N-representability conditions beyond T1 and T2: 6 electrons in 6 orbitals of AlB at 4.25 Å

AlB, with its nuclei 4.25 Å apart along z. We keep 6 electrons in 6 atom-centred combinations of RHF/cc-pVDZ orbitals, and freeze the other 12. They are 1 = s(B), 2 = s(Al), 3 = px(Al), 4 = px(B), 5 = pz(B), 6 = pz(Al).

H = Σ h_pq E_pq + ½ Σ (pq|rs)(E_pq E_rs − δ_qr E_ps), where E_pq = a_p†a_q + b_p†b_q, and a and b annihilate up and down electrons. Our bounds are for this finite model, defined by these rounded integrals, with h_pq = h_qp, (pq|rs) = (qp|rs) = (rs|pq) and all others zero. Repulsion integrals under 2 were replaced by their mean field. All energies are in millihartree.
h11 = −1722, h22 = −1391, h33 = −1112, h44 = −1434, h55 = −1501, h66 = −1164, h12 = −1, h15 = 50, h16 = −16, h25 = 1, h26 = −77, h34 = 30, h56 = 16
(11|11) = 461, (11|22) = 124, (11|33) = 124, (11|44) = 424, (11|55) = 456, (11|66) = 133, (22|22) = 356, (22|33) = 303, (22|44) = 123, (22|55) = 127, (22|66) = 318, (33|33) = 289, (33|44) = 124, (33|55) = 126, (33|66) = 268, (44|44) = 421, (44|55) = 405, (44|66) = 131, (55|55) = 485, (55|66) = 137, (66|66) = 314
(14|14) = 88, (15|15) = 96, (23|23) = 63, (26|26) = 68, (34|34) = 2, (36|36) = 17, (45|45) = 23
(11|15) = −2, (11|16) = 3, (11|25) = 5, (11|26) = 24, (11|34) = −12, (11|56) = 3, (22|12) = −2, (22|15) = −17, (22|16) = −7, (22|34) = −9, (22|56) = 2, (33|12) = −2, (33|15) = −16, (33|16) = −5, (33|26) = 3, (33|34) = −7, (44|15) = −2, (44|16) = 3, (44|25) = 4, (44|26) = 22, (44|34) = −11, (44|56) = 2, (55|16) = 4, (55|25) = 6, (55|26) = 25, (55|34) = −11, (55|56) = 4, (66|15) = −21, (66|16) = −6, (66|26) = 3, (66|34) = −6
(12|15) = 2, (12|26) = −3, (13|14) = −4, (14|23) = 4, (14|36) = 2, (15|16) = 2, (15|26) = −6, (15|56) = 4, (16|26) = 2, (23|24) = −4, (23|36) = 2, (23|46) = 2, (25|26) = 2, (26|34) = 2, (26|56) = −3

We want a narrow window on the energy E of the lowest singlet. What should we reach for if even the three-index conditions T1 and T2 aren't enough? The variational 2-RDM (two-electron reduced density matrix) lower bound, or bootstrap, is a semidefinite program. Its unknowns are the one- and two-body moments (expectation values), and it minimizes ⟨H⟩ under conditions that the true state meets. The moments that it finds, the minimizer, need not be those of any state. They can be taken real, and averaged over spin rotations and the changes of orbitals' signs that leave H unchanged. We start with the sum rules ⟨N⟩ = 6, ⟨E_pq N⟩ = 6⟨E_pq⟩ and ⟨S²⟩ = 0, and with ⟨O†O⟩ ≥ 0 for every O that removes two electrons (the P condition), adds two (Q) or moves one (G). Once we have added the three-index conditions, we set a target for the gap. At each step we try several further conditions, and keep the cheapest that meets the target, or else the cheapest that gains at least three quarters as much as the best.

For orbital 1, say, n1 = E11, q1 = n1 − 1, S1 is its spin, and z1 and s1 project on zero and single occupation. A configuration lists the number of electrons in each orbital. The upper bound comes from a trial state, here the lowest singlet eigenvector, at −5575.154. Its main configurations, with their weights rounded down, are 220101 54.7%, 221010 36.7%, 220110 1.8%, 020121 1.7%, 202101 1.0%, 021210 1.0%. Numbers are computed in floating point unless they are called proved. Proved bounds are rounded outwards. Unproved energies and gains can be off by 1 in their last digit, as we round them so that they add up. Working uses the printed numbers, an expectation value given without working uses the unrounded moments, and a 0 may be a small number rounded.

P, Q and G give −5588.604, which leaves a gap of 13.450. We show a few of the moments, rounded, in units of 10⁻³. We mostly pick ones that differ a lot from the trial state's, or that a test below depends on.
moment | meaning | trial state | minimizer
z1 | s(B) empty | 29 | 50
S1·S3 | spin correlation of s(B) and px(Al) | 0 | −15
S1·S6 | spin correlation of s(B) and pz(Al) | −4 | −24
S3·S4 | spin correlation of px(Al) and px(B) | 0 | −88
S5·S6 | spin correlation of pz(B) and pz(Al) | 0 | −93
E41² | a pair from s(B) to px(B) | −130 | −204
E62² | a pair from s(Al) to pz(Al) | −117 | −207
Against the trial state, the minimizer changes the terms of H that move no electrons by +13.12. Among the others, it saves most on moving a pair from s(B) to px(B) (−6.48), then a pair from s(Al) to pz(Al) (−6.09), then a pair from s(Al) to px(Al) (−3.69).

Erdahl's T1 condition is ⟨O†O + OO†⟩ ≥ 0 for any sum O of products of three annihilators. The three-body terms cancel. T2 is like T1, but for products of a creator followed by two annihilators. The negative eigenvalues of the whole T1 matrix, over spin orbitals, add up to −1612 in those units, with most weight on products of the orbitals 134 (9%), 256 (9%), 236 (8%) and 145 (8%). Those of T2 add up to −4578, led by 2†13 (3%), 1†25 (3%), 1†24 (3%) and 2†16 (3%).

To find the numbered tests, we scan thousands of simple inequalities at the minimizer, and pick a few that it breaks, favouring short ones with a large estimated gain.

(1) The spin of s(B) can't pair fully with px(Al) and pz(Al) at once. They have spin j ≤ 1, and its product with a spin ½ is at least −(j + 1)/2. So S1·(S3 + S6) ≥ −s1.
⟨s1 + S1·S3 + S1·S6⟩ = 13 + (−15) + (−24) = −26, which is impossible. The trial state gives 2.7.

(2) W = 3 S1·S3 + 2 S1·S6 vanishes unless s(B) has an unpaired electron. If only orbital 3 has one too, W ≥ −9/4, and if only 6 has, W ≥ −3/2. If both have, W is 5/4 in the quartet and −5/4 ± ½√7 in the doublets. So, rounding down, W ≥ −(21/8) s1.
⟨(21/8) s1 + 3 S1·S3 + 2 S1·S6⟩ = (21/8)(13) + 3(−15) + 2(−24) ≈ −59, which is impossible. The trial state gives 9.4.

T2′ extends T2 by letting each of its two squares add its own single annihilators, on any of the same orbitals, to O.
Adding all of T1, which costs 2695, leaves 3.771. Adding all of T2′ as well, which costs 30201, leaves 0.613.

Step 1. Together they give −5575.767, which leaves a gap of 0.613. We set a target of 0.02. The unit is now 10⁻⁴.
moment | meaning | trial state | minimizer
S3·S4 | spin correlation of px(Al) and px(B) | 0 | −119
S4·S6 | spin correlation of px(B) and pz(Al) | −4346 | −3873
S5·S6 | spin correlation of pz(B) and pz(Al) | 3 | −417
E65 | an electron from pz(B) to pz(Al) | −1598 | −1772
E41² | a pair from s(B) to px(B) | −1304 | −1478
Against the trial state, the minimizer changes the terms of H that move no electrons by +1.44. Among the others, it saves most on moving a pair from s(B) to px(B) (−1.53), then an electron from pz(B) to pz(Al) (−0.84).

We can ask that a few orbitals have a positive reduced density matrix, with only the electron numbers and spins that the other orbitals can complete. Its higher moments are new unknowns, shared with any other condition on those orbitals. Three-positivity is ⟨O†O⟩ ≥ 0 for every O with terms of degree one and three, with the three-body moments as new unknowns.
A condition's cost is its number of Lagrange multipliers: one for an equation or inequality, and r(r + 1)/2 for each spin block with r rows, which makes 2034 for P, Q and G. Its least eigenvalue is that of its matrix at the current minimizer, in the moments' units, with a row for each distinct product of operators. Its gain is the rise in the bound when we add it and solve again. A density matrix has a row for each allowed state. Higher moments are chosen to make the least eigenvalue as large as possible, even where kept conditions share them.
To search for good orbitals for a type and size of condition, we find its least eigenvalue on up to 20 sets, and try those where it is lowest.
condition | cost | least eigenvalue | gain
density matrix of {1,5,6} | 105 | −0.37 | 0.013
density matrix of {1,2,3,4} | 860 | −0.61 | 0.048
density matrix of {1,2,5,6} | 860 | −0.99 | 0.193
density matrix of {1,4,5,6} | 860 | −0.22 | 0.112
density matrices of all triples | 2100 | −1.7 | 0.114
three-positivity on {1,4,5,6} | 5732 | −3.8 | 0.058
three-positivity on {1,2,4,5,6} | 21330 | −5.3 | 0.152
three-positivity on {1,3,4,5,6} | 21330 | −5.5 | 0.084
We keep the density matrix of {1,2,5,6}, and the gap falls to 0.420.

Step 2.
moment | meaning | trial state | minimizer
q3q4 | excess electrons in px(Al) times excess electrons in px(B) | 0 | 394
S3·S4 | spin correlation of px(Al) and px(B) | 0 | −104
S5·S6 | spin correlation of pz(B) and pz(Al) | 3 | −339
E65 | an electron from pz(B) to pz(Al) | −1598 | −1753
E41² | a pair from s(B) to px(B) | −1304 | −1417

The Brillouin conditions are ⟨[H, E_pq]⟩ = 0, which holds in any eigenstate.
condition | cost | least eigenvalue | gain
Brillouin conditions | 15 | – | 0.000
density matrix of {2,3,4} | 105 | −0.47 | 0.027
density matrix of {1,2,3,4} | 860 | −0.23 | 0.058
density matrix of {1,3,4,5} | 860 | −0.18 | 0.045
density matrix of {2,3,4,6} | 860 | −0.19 | 0.055
three-positivity on {2,3,4,6} | 5732 | −4.1 | 0.044
three-positivity on {1,2,4,5,6} | 21330 | −3.4 | 0.089
three-positivity on {1,3,4,5,6} | 21330 | −4.9 | 0.058
three-positivity on {2,3,4,5,6} | 21330 | −4.5 | 0.071
We keep three-positivity on {1,2,4,5,6}, and the gap falls to 0.331.

Step 3.
moment | meaning | trial state | minimizer
q3q4 | excess electrons in px(Al) times excess electrons in px(B) | 0 | 291
S3·S4 | spin correlation of px(Al) and px(B) | 0 | −117
S5·S6 | spin correlation of pz(B) and pz(Al) | 3 | −245
E65 | an electron from pz(B) to pz(Al) | −1598 | −1692
E41² | a pair from s(B) to px(B) | −1304 | −1383

condition | cost | least eigenvalue | gain
density matrix of {2,3,4} | 105 | −0.38 | 0.024
density matrix of {1,2,3,4} | 860 | −0.15 | 0.044
density matrix of {2,3,4,5} | 860 | −0.15 | 0.027
density matrix of {2,3,4,6} | 860 | −0.15 | 0.053
three-positivity on {2,3,4,6} | 5732 | −3.4 | 0.041
three-positivity on {1,2,3,4,6} | 21330 | −3.5 | 0.063
three-positivity on {2,3,4,5,6} | 21330 | −3.7 | 0.060
We keep the density matrix of {2,3,4,6}, and the gap falls to 0.278.

Step 4.
moment | meaning | trial state | minimizer
q3q4 | excess electrons in px(Al) times excess electrons in px(B) | 0 | 253
S3·S4 | spin correlation of px(Al) and px(B) | 0 | −97
S5·S6 | spin correlation of pz(B) and pz(Al) | 3 | −202
E65 | an electron from pz(B) to pz(Al) | −1598 | −1677
E41² | a pair from s(B) to px(B) | −1304 | −1363
Against the trial state, the minimizer changes the terms of H that move no electrons by +0.826. Among the others, it saves most on moving a pair from s(B) to px(B) (−0.519), then an electron from pz(B) to pz(Al) (−0.385), then a pair from s(Al) to pz(Al) (−0.168).

condition | cost | least eigenvalue | gain
density matrix of {1,3,4} | 105 | −0.06 | 0.001
density matrix of {1,2,3,4} | 860 | −0.04 | 0.019
density matrix of {1,3,4,5} | 860 | −0.04 | 0.026
density matrix of {1,4,5,6} | 860 | −0.04 | 0.058
three-positivity on {1,3,4,5} | 5732 | −0.81 | 0.002
three-positivity on {1,2,3,4,5} | 21330 | −1.1 | 0.011
three-positivity on {1,2,3,4,6} | 21330 | −0.90 | 0.034
three-positivity on {1,3,4,5,6} | 21330 | −1.0 | 0.013
We keep the density matrix of {1,4,5,6}, and the gap falls to 0.220.

We stop here, at our limit of four steps.

These four additions cost 23910, and fall short of the target. Leaving out each addition in turn would lose 0.093, 0.023, 0.040 and 0.058. With our additions but without T2′, the gap would be 1.166.

For the conditions that we kept, the Lagrange multipliers write H as a constant plus terms with nonnegative expectation values (a sum-of-squares certificate, too long to print). Rounding them and the trial state, checking in exact arithmetic and rounding the result outwards proves −5575.375 ≤ E ≤ −5575.153.
Evaluating the certificate in the trial state shows where the remaining gap is, rounded so as to add up: 0.005 in P, 0.038 in G, 0.022 in all of T1, 0.106 in all of T2′, 0.010 in the density matrix of {1,2,5,6}, 0.017 in three-positivity on {1,2,4,5,6}, 0.015 in the density matrix of {2,3,4,6} and 0.007 in the density matrix of {1,4,5,6}. The other condition has under 0.001.